A one-dimensional cluster A₃B₂ with contact forces

The real line holds three bosons A of mass 2 and two bosons B of mass 1. H = Σpᵢ²/2mᵢ + Σgᵢⱼδ(xᵢ − xⱼ) over ten pairs (ħ = 1), where g(AA) = −2, g(AB) = −3 and g(BB) = −3. Is A₃B₂ stable, and where is the bottom E of its spectrum?

Decimal bounds, including those on the margin of stability, are rounded outwards (lower ones down, upper ones up). Percentages come from the printed bounds.

A pair of reduced mass μ has the cusp exp(−κ|x|), with κ = −μg: κ(AA) = 2 × 1 = 2, κ(AB) = 3 × 2/3 = 2 and κ(BB) = 3 × 1/2 = 3/2. So A₂ is bound at −½ × 2 × 2 = −2, AB is bound at −½ × 2 × 3 = −3 and B₂ is bound at −½ × 3/2 × 3 = −9/4.

Hall–Post: the internal kinetic energy is the sum of the pairs' relative ones with weights (mᵢ + mⱼ)/8, and each weight divides that pair's energy. That gives E ≥ −3 × 2/(1/2) − 6 × 3/(3/8) − (9/4)/(1/4) = −69.

Barta: E is at least the least Hψ/ψ of any positive ψ. The product ψ of the ten cusps cancels every δ, and decays in each gap at the rate a = Σκ of the pairs spanning it. With vᵢ = −∂ᵢ ln ψ/mᵢ, the six orderings up to reflection have
ordering | a | v | Hψ/ψ = −Σ½mv² | probability, rounded to sum to 1
AAABB | 8, 12, 12, 15/2 | −4, −2, 0, 9/2, 15/2 | −16 − 4 − 81/8 − 225/8 = −233/4 | 0.1923
AABAB | 8, 12, 23/2, 15/2 | −4, −2, 1/2, 2, 15/2 | −16 − 4 − 1/8 − 4 − 225/8 = −209/4 | 0.2006
AABBA | 8, 12, 23/2, 8 | −4, −2, 1/2, 7/2, 4 | −16 − 4 − 1/8 − 49/8 − 16 = −169/4 | 0.1881
ABAAB | 8, 23/2, 23/2, 15/2 | −4, −7/2, 0, 2, 15/2 | −16 − 49/8 − 4 − 225/8 = −217/4 | 0.2093
ABABA | 8, 23/2, 23/2, 8 | −4, −7/2, 0, 7/2, 4 | −16 − 49/8 − 49/8 − 16 = −177/4 | 0.0981
BAAAB | 15/2, 23/2, 23/2, 15/2 | −15/2, −2, 0, 2, 15/2 | −225/8 − 4 − 4 − 225/8 = −257/4 | 0.1116
The least value, in BAAAB, proves E ≥ −257/4 = −64.2500. The probabilities go as 1/Πa, halved for ABABA and BAAAB with no separate mirror image, and averaging with their unrounded values gives E ≤ −52.4961.

The v need not be a gradient. Squaring ∂ᵢ + mᵢvᵢ proves E ≥ −max Σ½mv² whenever the separation speeds of two neighbours, before and after their exchange, add up to at least −2g: 4 for AA, 6 for AB and 6 for BB. The optimum rounds to this, with v reversed and negated in mirror images.
ordering | v | Σ½mv²
AAABB | −3.89, −1.89, 0.11, 4.16, 7.16 | 53.0019
AABAB | −4.14, −2.14, 0.52, 2.47, 7.08 | 53.0185
AABBA | −4.34, −2.34, 0.39, 3.39, 4.78 | 52.9817
ABAAB | −4.39, −3.1, 0.24, 2.24, 6.91 | 53.02635
ABABA | −4.6, −3.27, 0, 3.27, 4.6 | 53.0129
BAAAB | −6.71, −2, 0, 2, 6.71 | 53.0241
In AAABB, for instance, AA has 2 × 2 = 4, AB has 4.05 + 1.95 = 6 with AABAB and BB has 2 × 3 = 6. Hence E ≥ −53.02635.

For an upper bound, let the rate in a gap depend freely on the two groups that it separates: a = 8.5 for A–A₂B₂, 7.1 for B–A₃B, 12.3 for A₂–AB₂, 11.7 for AB–A₂B and 11.5 for B₂–A₃.
ordering | probability | v | Σ½mv² | contacts Σga
AAABB | 0.2046 | −4.25, −1.9, 0.4, 4.4, 7.1 | 56.72 | −17 − 24.6 − 34.5 − 21.3 = −97.4
AABAB | 0.2011 | −4.25, −1.9, 0.6, 2.3, 7.1 | 52.35 | −17 − 36.9 − 35.1 − 21.3 = −110.3
AABBA | 0.1680 | −4.25, −1.9, 0.6, 3.2, 4.25 | 45.04 | −17 − 36.9 − 35.1 − 25.5 = −114.5
ABAAB | 0.2114 | −4.25, −3.2, 0, 2.3, 7.1 | 53.68 | −25.5 − 35.1 − 23.4 − 21.3 = −105.3
ABABA | 0.0883 | −4.25, −3.2, 0, 3.2, 4.25 | 46.37 | −25.5 − 35.1 − 35.1 − 25.5 = −121.2
BAAAB | 0.1266 | −7.1, −2.3, 0, 2.3, 7.1 | 60.99 | −21.3 − 23.4 − 23.4 − 21.3 = −89.4
The unrounded entries give E ≤ −52.7664, and sums of 3, 8 and 24 such functions, with identical particles told apart and then symmetrized, give −52.8009, −52.8387 and −52.8524 (4.7 s).

Against E ≤ −52.8524, relative gaps are 31% for Hall–Post, 22% for Barta and 0.30% for the unrounded v, whose bound is −53.0115 (20 ms). Uncertified, the optimum's multipliers (and the trial state) give probability 0.214 (0.213) to ABAAB, 0.215 (0.208) to AAABB and 0.202 (0.202) to AABAB, the trial state's three likeliest orderings, while ⟨δ⟩ is 4.18 (4.24) for AA, 3.92 (3.89) for AB and 3.48 (3.44) for BB.

The same bound on the fragments gives thresholds of at least −27.2750 for A + A₂B₂, at least −25.2463 for B + A₃B, at least −13.7621 for AB + A₂B, at least −13.0002 for A₂ + AB₂ and −41/4 for B₂ + A₃. So A₃B₂ is stable, by at least 25.5774, or about 48% of |E|.